Enclosing the natural occupation numbers of vinylene carbonate

Vinylene carbonate, C₃H₂O₃, is the planar ring O–C(O)–O–CH–CH, numbered 1 to 5 in that order, with O6 on C2. The ring atoms lie on a circle in the yz plane, with z pointing from its centre to C2 and numbers increasing from +z towards +y, and outside bonds are radial. Its bonds, and their symmetric copies, are O1–C2 = 1.37, O3–C4 = 1.36, C4–C5 = 1.35, C2–O6 = 1.19 and C–H = 1.09 Å. Ĥ is the Coulomb Hamiltonian of 8 π electrons (36 more are frozen) in 6 orbitals: π₁² π₂² π₃² π₄² of Hartree–Fock (RHF) in cc-pVDZ, and the 2 virtual π combinations closest to the STO-3G space. Its rounded integrals define a finite-basis problem, not the continuum one. Energies are in mEh, with totals counted from E(RHF) = −339.356 Eh. The Fock levels are π₁ −727 (28% each on O1 and O3), π₂ −592 (46% each on O1 and O3), π₃ −533 (57% on O6), π₄ −362 (33% each on C4 and C5), π₅ 250 (46% each on C4 and C5) and π₆ 259 (60% on C2). Percentages are uncertified weights of orbitals on atoms and, below, of vectors in excitations i → a of the RHF determinant (only the largest are listed).

ψ is the lowest of 57 ¹A₁ states (in C₂v), and n₁ ≥ … ≥ n₆ are the eigenvalues of its spin-summed one-electron density matrix. Given sharp floors L under its energy and β under the next level, bound them from the energies E and occupations of trial states φ: the normalized Møller–Plesset wavefunctions through a given order. Bounds are rounded outwards. Widths are taken from the printed bounds; other table entries, intermediate steps and diagnostics use unrounded values.

As an exception, sums of occupations come from their rounded bounds. The margin (±) from Weyl's inequality is rounded up.

The second ¹A₁ level (87% π₄ → π₆), rounded down, is β = 345. A verified Cholesky factorization of Ĥ − β plus a rank-one term proves that only ψ lies below it (this step needs the whole matrix, and is not timed below). A converged Temple bound gives L ≈ −49.702. By Eckart, the angle between φ and ψ has sin²θ ≤ (E − L)/(β − L). Half of any orbital's occupation is a probability, sin²α, and no measurement separates two states by more than their angle, so α moves by at most θ. By min–max this holds for each n_k.

Order 2 lies 1.7226 above L, so θ ≤ arcsin √(1.7226/394.702) ≈ 0.06612. Its n₅ = 0.0479 has α = 0.1553, so ψ's lies between 2 sin²(0.1553 − θ) and 2 sin²(0.1553 + θ), in [0.015, 0.097]. Its n₄ = 1.9533 has α = 1.4175, so ψ's lies between 2 sin²(1.4175 − θ) and 2 sin²(1.4175 + θ), in [1.905, 1.985]. Weyl's inequality with the trace distance gives only n₅ = 0.0479 ± 0.133, which does not even prove it positive. The last column divides by the uncertified true n₅ = 0.0720.
φ | dimension | ms to find φ | E − L | θ ≤ | true θ (uncertified) | n₄ of φ | of ψ | n₅ of φ | of ψ | width/n₅
RHF | 1 | <0.1 | 49.7 | 0.363 | 0.24 | 2 | [1.748, 2] | 0 | [0, 0.252] | 3.5
order 1 | 25 | 0.2 | 8.53 | 0.148 | 0.11 | 1.9775 | [1.873, 2] | 0.0235 | [0, 0.129] | 1.8
order 2 | 57 | 0.3 | 1.72 | 0.0662 | 0.050 | 1.9533 | [1.905, 1.985] | 0.0479 | [0.015, 0.097] | 1.1
order 3 | 57 | 0.4 | 0.367 | 0.0305 | 0.023 | 1.9398 | [1.917, 1.959] | 0.0615 | [0.042, 0.085] | 0.60
order 4 | 57 | 0.4 | 0.0806 | 0.0143 | 0.010 | 1.9335 | [1.922, 1.944] | 0.0678 | [0.057, 0.079] | 0.31
order 6 | 57 | 0.6 | 0.00388 | 0.00314 | 0.0021 | 1.9298 | [1.9274, 1.9322] | 0.0715 | [0.0691, 0.0739] | 0.067
order 8 | 57 | 0.7 | 0.000159 | 0.000636 | 0.00040 | 1.9293 | [1.92886, 1.92981] | 0.0720 | [0.07150, 0.07246] | 0.013

With order 8's θ ≤ 0.000636:
occupation | φ's natural orbital | in φ | α | in ψ
n₁ | 87% π₁ | 1.99646 | 1.52871 | [1.99635, 1.99657]
n₂ | 100% π₂ | 1.99594 | 1.52571 | [1.99582, 1.99606]
n₃ | 87% π₃ | 1.96539 | 1.43886 | [1.96505, 1.96572]
n₄ | 88% π₄ | 1.92934 | 1.38171 | [1.92886, 1.92981]
n₅ | 100% π₅ | 0.07198 | 0.19087 | [0.07150, 0.07246]
n₆ | 100% π₆ | 0.04090 | 0.14349 | [0.04053, 0.04126]

The weak occupations, from n₅ on, add up to [0.1120, 0.1138], while 8 less the others gives [0.1118, 0.1140]. Between 0.02 and 1.98, a common rule for choosing active orbitals, lie n₃ to n₆, and provably no others. Lowering L by 0.1 would widen n₅ to [0.060, 0.085], by 1 to [0.039, 0.115] and by 10 to [0.002, 0.234].